A triangle in the magnetic field B = 2

The vertices are (0, 0), (7, 1) and (0, 3). Bound the lowest eigenvalue λ₁ of the continuum (−i∇ − A)², with curl A = B and hard walls.

Bounds, including that on |A|, are rounded outwards (lower ones down, upper ones up). Percentages come from the printed bounds.

The flux is 2×10.5/2π = 3.34 quanta. Take A = B(−0.8y + 1.2, 0.2x − 0.3).

corner | A/B | squared
(0, 0) | (1.2, −0.3) | 1.53
(7, 1) | (0.4, 1.1) | 1.37
(0, 3) | (−1.2, −0.3) | 1.53

So |A| ≤ 1.24B, and by the triangle inequality no √λₙ moves faster than 1.24 per unit of B. If the bound so carried for level n exceeds Ritz value n − 1, Lehmann–Goerisch restores tight lower bounds below n. Each step thus spends at least one level. At B = 0, where Lehmann–Goerisch starts the chain from Liu's bound on a higher level, 2.7343 ≤ λ₁ ≤ 2.7344. Each row carries one bound to the next field, checks it against the Ritz value below it, and encloses λ₁ there.

at the old B | new B | carried bound | Ritz | λ₁
λ₂₄ ≥ 38.41 | 0.16 | (√38.41 − 0.1984)² ≥ 35.99 | λ₂₃ ≤ 35.73 | 2.737 to 2.738
λ₂₂ ≥ 34.84 | 0.2 | (√34.84 − 0.0496)² ≥ 34.25 | λ₂₁ ≤ 33.89 | 2.738 to 2.739
λ₂₁ ≥ 33.76 | 0.24 | (√33.76 − 0.0496)² ≥ 33.18 | λ₂₀ ≤ 32.84 | 2.740 to 2.741
λ₂₀ ≥ 32.71 | 0.38 | (√32.71 − 0.1736)² ≥ 30.75 | λ₁₉ ≤ 30.43 | 2.750 to 2.751
λ₁₉ ≥ 30.36 | 0.44 | (√30.36 − 0.0744)² ≥ 29.54 | λ₁₈ ≤ 29.36 | 2.756 to 2.757
λ₁₈ ≥ 29.25 | 0.56 | (√29.25 − 0.1488)² ≥ 27.66 | λ₁₇ ≤ 27.49 | 2.770 to 2.771
λ₁₇ ≥ 27.36 | 0.64 | (√27.36 − 0.0992)² ≥ 26.33 | λ₁₆ ≤ 26.02 | 2.781 to 2.782
λ₁₅ ≥ 25.48 | 0.74 | (√25.48 − 0.124)² ≥ 24.24 | λ₁₄ ≤ 24.13 | 2.797 to 2.798
λ₁₄ ≥ 24.05 | 0.9 | (√24.05 − 0.1984)² ≥ 22.14 | λ₁₃ ≤ 22.05 | 2.827 to 2.828
λ₁₃ ≥ 21.99 | 1 | (√21.99 − 0.124)² ≥ 20.84 | λ₁₂ ≤ 20.76 | 2.848 to 2.849
λ₁₂ ≥ 20.72 | 1.12 | (√20.72 − 0.1488)² ≥ 19.38 | λ₁₁ ≤ 19.29 | 2.877 to 2.878
λ₁₁ ≥ 19.26 | 1.26 | (√19.26 − 0.1736)² ≥ 17.76 | λ₁₀ ≤ 17.63 | 2.915 to 2.916
λ₁₀ ≥ 17.61 | 1.38 | (√17.61 − 0.1488)² ≥ 16.38 | λ₉ ≤ 16.17 | 2.951 to 2.952
λ₉ ≥ 16.16 | 1.48 | (√16.16 − 0.124)² ≥ 15.17 | λ₈ ≤ 15.02 | 2.983 to 2.984
λ₈ ≥ 15.01 | 1.64 | (√15.01 − 0.1984)² ≥ 13.51 | λ₇ ≤ 13.29 | 3.039 to 3.040
λ₇ ≥ 13.28 | 1.82 | (√13.28 − 0.2232)² ≥ 11.70 | λ₆ ≤ 11.52 | 3.108 to 3.109
λ₆ ≥ 11.51 | 1.98 | (√11.51 − 0.1984)² ≥ 10.20 | λ₅ ≤ 10.15 | 3.175 to 3.176
λ₅ ≥ 10.14 | 2 | (√10.14 − 0.0248)² ≥ 9.982 | λ₄ ≤ 8.609 | 3.18405 to 3.18406

After 18 steps with 851 quintic functions (6.0 s), 3.18405 ≤ λ₁ ≤ 3.18406, a width of 0.0022% of the magnetic shift, which is about 3.18406 − 2.7343 = 0.44976. Also 4.791 ≤ λ₂ ≤ 4.792 and 6.664 ≤ λ₃ ≤ 6.665. The Landau bound λ₁ ≥ B reaches 63% of λ₁, and the diamagnetic bound, which is the field-free 2.7343, reaches 86%. Uncertified, the field-free state has the position covariance C ≈ [0.446, −0.023; −0.023, 0.174], so its shift B² det C/tr C ≈ 0.497 in the best linear gauge is 1.11 times the true one.